A particle in a hexomino

· A ·
B C D
E · F

A to F are unit squares. Bound the lowest eigenvalue λ of the continuum −∇² in the lettered region, with ψ = 0 on its walls. Which shared edges matter most to the lower bound?

Bounds are rounded outwards (lower ones down, upper ones up). Gaps, losses and percentages come from the printed bounds.

Enlarging the region lowers λ, so the enclosing 3×3 box gives λ ≥ π²(1/9 + 1/9) ≥ 2.193. Rounding it into a disc of the same area 6 also lowers it (Faber–Krahn), so λ ≥ 2.4048²π/6 ≥ 3.028. Along a wall-to-wall chord of length ℓ, the kinetic energy is at least π²/ℓ² per unit probability. Summed over the axis-parallel chords through a point, 1/ℓ² is 1/9 + 1/4 = 13/36 in B, C and D; 1/4 + 1 = 5/4 in A, E and F. So λ ≥ 13π²/36 ≥ 3.564.

The inscribed 3×1 rectangle BCD gives λ ≤ 10π²/9 ≤ 10.97. A better trial state mixes the normalized ground states of four rectangles, each extended by zero: u₁ on BCD (3×1, level 10.97), u₂ on AC (1×2, level 12.34), u₃ on BE (1×2, level 12.34) and u₄ on DF (1×2, level 12.34). Where they overlap, (∫uᵢuⱼ, ∫∇uᵢ·∇uⱼ) is (0.429, 1.54) for u₁u₂; (0.214, 0.767) for u₁u₃ and u₁u₄. These are rounded to the safe side, and ψ = 10u₁ + 6u₂ + 3u₃ + 3u₄ has ∫ψ² ≥ 231.16 and ∫|∇ψ|² ≤ 2040.2, so λ ≤ 8.826.

Hersch's method gives each shared edge its own number p, and adds p∫ψ² over that edge to the energy on one side and −p∫ψ² on the other, which changes nothing in total. Each square then separates into intervals with these Robin coefficients at their ends (∞ at walls), and λ is at least the lowest square's level. The table gives each interval's two coefficients and its ground state, with rounded constants and coordinates measured within the square, and adds up the exact levels, each rounded down.

square | x ends: ground state | y ends: ground state | level ≥
A | (∞, ∞): sin(πx) | (−1.9, ∞): sinh(1.80(1−y)) | 9.86 − 3.24 = 6.62
B | (∞, −0.6): sin(1.05x) | (1.9, ∞): sin(2.27(1−y)) | 1.10 + 5.14 = 6.24
C | (0.6, 0.6): cos(1.04x − 0.52) | (∞, 1.9): sin(2.27y) | 1.08 + 5.14 = 6.22
D | (−0.6, ∞): sin(1.05(1−x)) | (1.9, ∞): sin(2.27(1−y)) | 1.10 + 5.14 = 6.24
E | (∞, ∞): sin(πx) | (∞, −1.9): sinh(1.80y) | 9.86 − 3.24 = 6.62
F | (∞, ∞): sin(πx) | (∞, −1.9): sinh(1.80y) | 9.86 − 3.24 = 6.62

Hence λ ≥ 6.22, set by C. Subdividing tightens this. Each row below uses the optimal p on its grid for the lower bound, and Rayleigh–Ritz with piecewise biquadratic functions for the upper one. Graded parts grow as 1:3:5:… from both ends.

parts per side | numbers p | functions | lower | upper | gap/upper | time
1 | 5 | 11 | 6.31 | 7.76 | 19% | 7 ms
2 equal | 34 | 69 | 6.75 | 7.64 | 12% | 10 ms
4 equal | 164 | 329 | 7.13 | 7.56 | 5.7% | 20 ms
8 equal | 712 | 1425 | 7.33 | 7.53 | 2.7% | 80 ms
8 graded | 712 | 1425 | 7.413 | 7.506 | 1.2% | 70 ms
16 graded | 2960 | 5921 | 7.475 | 7.502 | 0.36% | 0.3 s

The certificate's 6.22 closes 67% of the gap between the chords' 3.564 and the upper bound 7.502.

The undivided squares give 6.312 with optimal p. Here one edge at a time is held at p = 0, a plain Neumann cut, and the others are re-optimized.

edge | size of its best p | λ ≥ | loss
A–C | 1.97 | 4.589 | 1.723
B–E or D–F | 1.97 | 5.581 | 0.731
B–C or C–D | 0.60 | 5.915 | 0.397